⁴⁸V in the f7/2–p3/2 shell model with a surface delta force

⁴⁸V is modelled as three protons and five neutrons outside an inert ⁴⁰Ca core, in the finite basis of the orbits 0f7/2 and 1p3/2 at ε = 0 and 2.1 MeV. They interact only through the surface delta force −4πA δ(Ω₁₂), with all radial integrals set to 1 and A = 0.8 MeV for pairs of isospin 0 and 0.5 MeV for isospin 1. Bound the ground-state energy E, the lowest of 14,398 levels.

Bounds are rounded outwards (lower ones down, upper ones up). Gaps come from the printed numbers, and each set of other percentages is rounded to sum to 100%, counting any unlisted rest.

Diagonal elements of the interaction V, in MeV:
f7/2–f7/2, J = 0…7: −2.00, −1.68, −0.48, −0.79, −0.23, −0.75, −0.12, −1.31
f7/2–p3/2, J = 2…5: −1.10, −1.22, −0.10, −2.13 (T = 0) and −1.03, 0, −0.32, 0 (T = 1)
p3/2–p3/2, J = 0…3: −1.00, −0.96, −0.20, −0.96
Between J = 0 pairs in f7/2, p3/2, V ≈ [−2.00, −1.41; −1.41, −1.00].

Average over all determinants of protons (f7/2)³, neutrons (f7/2)⁵. Pair counts times means of the unrounded V, isospin 0 then 1, are 8.4375·(−1.0667) + 19.5625·(−0.2857) for f7/2–f7/2. With Σε = 0, this centroid gives E ≤ −14.58.

H is the sum over 28 pairs of V + (ε₁ + ε₂)/7, whose lowest eigenvalues, with their (J, T), are at least −2.825 (0, 1), −2.658 (5, 0), −2.629 (3, 0) and −2.432 (1, 0). So E ≥ 28·(−2.825) ≥ −79.10. By Yang's bound one pair state holds at most 8·18/(2·24) = 3 pairs, so filling the multiplets gives E ≥ 9·(−2.825) + 19·(−2.658) ≥ −75.93.

Minimizing ⟨H⟩ over two-body density matrices that obey necessary conditions gives a lower bound. Coupled to good angular momentum, the matrix has 30 entries, with ⟨T²⟩ ≥ 2. D, Q and G require ⟨O†O⟩ ≥ 0 for O = aa, a†a† and a†a, and T1 and T2 require ⟨O†O + OO†⟩ ≥ 0 for a†a†a† and a†a†a, in blocks labelled by the rank and isospin of O. Where a row's optimum clearly violates a block not yet imposed, one is named. The last row gives up isospin averaging, to fix exactly Z = 3 valence protons.
conditions | blocks, largest size | E ≥ | gap | violated eigenvalue | time
D | 12, 3 | −79.10 | 567% | G(1, 0): −2.2 | 20 ms
DQ | 24, 3 | −79.10 | 567% | G(1, 0): −2.2 | 30 ms
DG | 28, 4 | −34.00 | 101% | T2(1/2, 1/2): −0.18 | 50 ms
DQG | 40, 4 | −34.00 | 101% | T2(1/2, 1/2): −0.18 | 60 ms
+T1 | 58, 12 | −33.98 | 101% | T2(1/2, 1/2): −0.17 | 0.1 s
+T2 | 79, 34 | −28.66 | 46% | – | 0.3 s
+sharp Z | 86, 68 | −27.37 | 32% | – | 1 s
From above, Hartree–Fock (0.1 s) gives −22.66 and diagonalization (14,398 states, 1 s) gives −24.25. So −27.37 ≤ E ≤ −24.25 MeV, with the lower bound from the +sharp Z row, whose own certificate isn't printed. Gaps to that upper bound are shares of 9.67 MeV, the trial state's gain below the centroid.

In the trial state, the DQG certificate's squares make up its gap of 9.75 MeV (G 67%, D 33%). Of its 16 G blocks, these matter most. Listed, from unrounded values, are the lowest eigenvalue at the DQ optimum, the MeV lost if the block is dropped, its squares' value in the trial state, and the main transitions in its leading square.
block | eigenvalue | loss | value | transitions
(1, 0) | −2.24 | 4.5 | 0.28 | 98% f7/2→f7/2
(5, 0) | −2.24 | 1.6 | 1.54 | 49% p3/2→f7/2, 31% f7/2→p3/2, 20% f7/2→f7/2
(3, 1) | −0.50 | 1.5 | 2.78 | 45% p3/2→p3/2, 27% f7/2→f7/2, 18% p3/2→f7/2
(3, 0) | −2.24 | 1.3 | 0.79 | 84% f7/2→f7/2, 9% p3/2→f7/2, 5% f7/2→p3/2
(2, 1) | −0.41 | 0.61 | 0.68 | 55% p3/2→f7/2, 24% f7/2→f7/2, 14% p3/2→p3/2
(5, 1) | −0.50 | 0.073 | 0.46 | 43% p3/2→f7/2, 32% f7/2→f7/2, 25% f7/2→p3/2

The orbits' occupations (uncertified), and the number of pairs in the fullest J = 0 isotriplet, with I the total spin:
optimum | f7/2 | p3/2 | pairs | ⟨I²⟩
DQ | 5.97 | 2.03 | 28.00 | −609.8
DQG | 5.89 | 2.11 | 2.81 | 0.0
+T1 | 5.86 | 2.14 | 2.80 | 0.0
+T2 | 6.44 | 1.56 | 1.81 | 1.7
Hartree–Fock | 6.49 | 1.51 | 0.78 | 41.2
diagonalization | 6.39 | 1.61 | 0.86 | 2.0

With ⟨H⟩ ≤ −24.25 added, the last rung proves that the lowest state has, on average, 4.50 to 7.76 nucleons in f7/2 and 0.24 to 3.50 in p3/2. So f7/2 holds at least 0.24 fewer than the 8 of simple filling.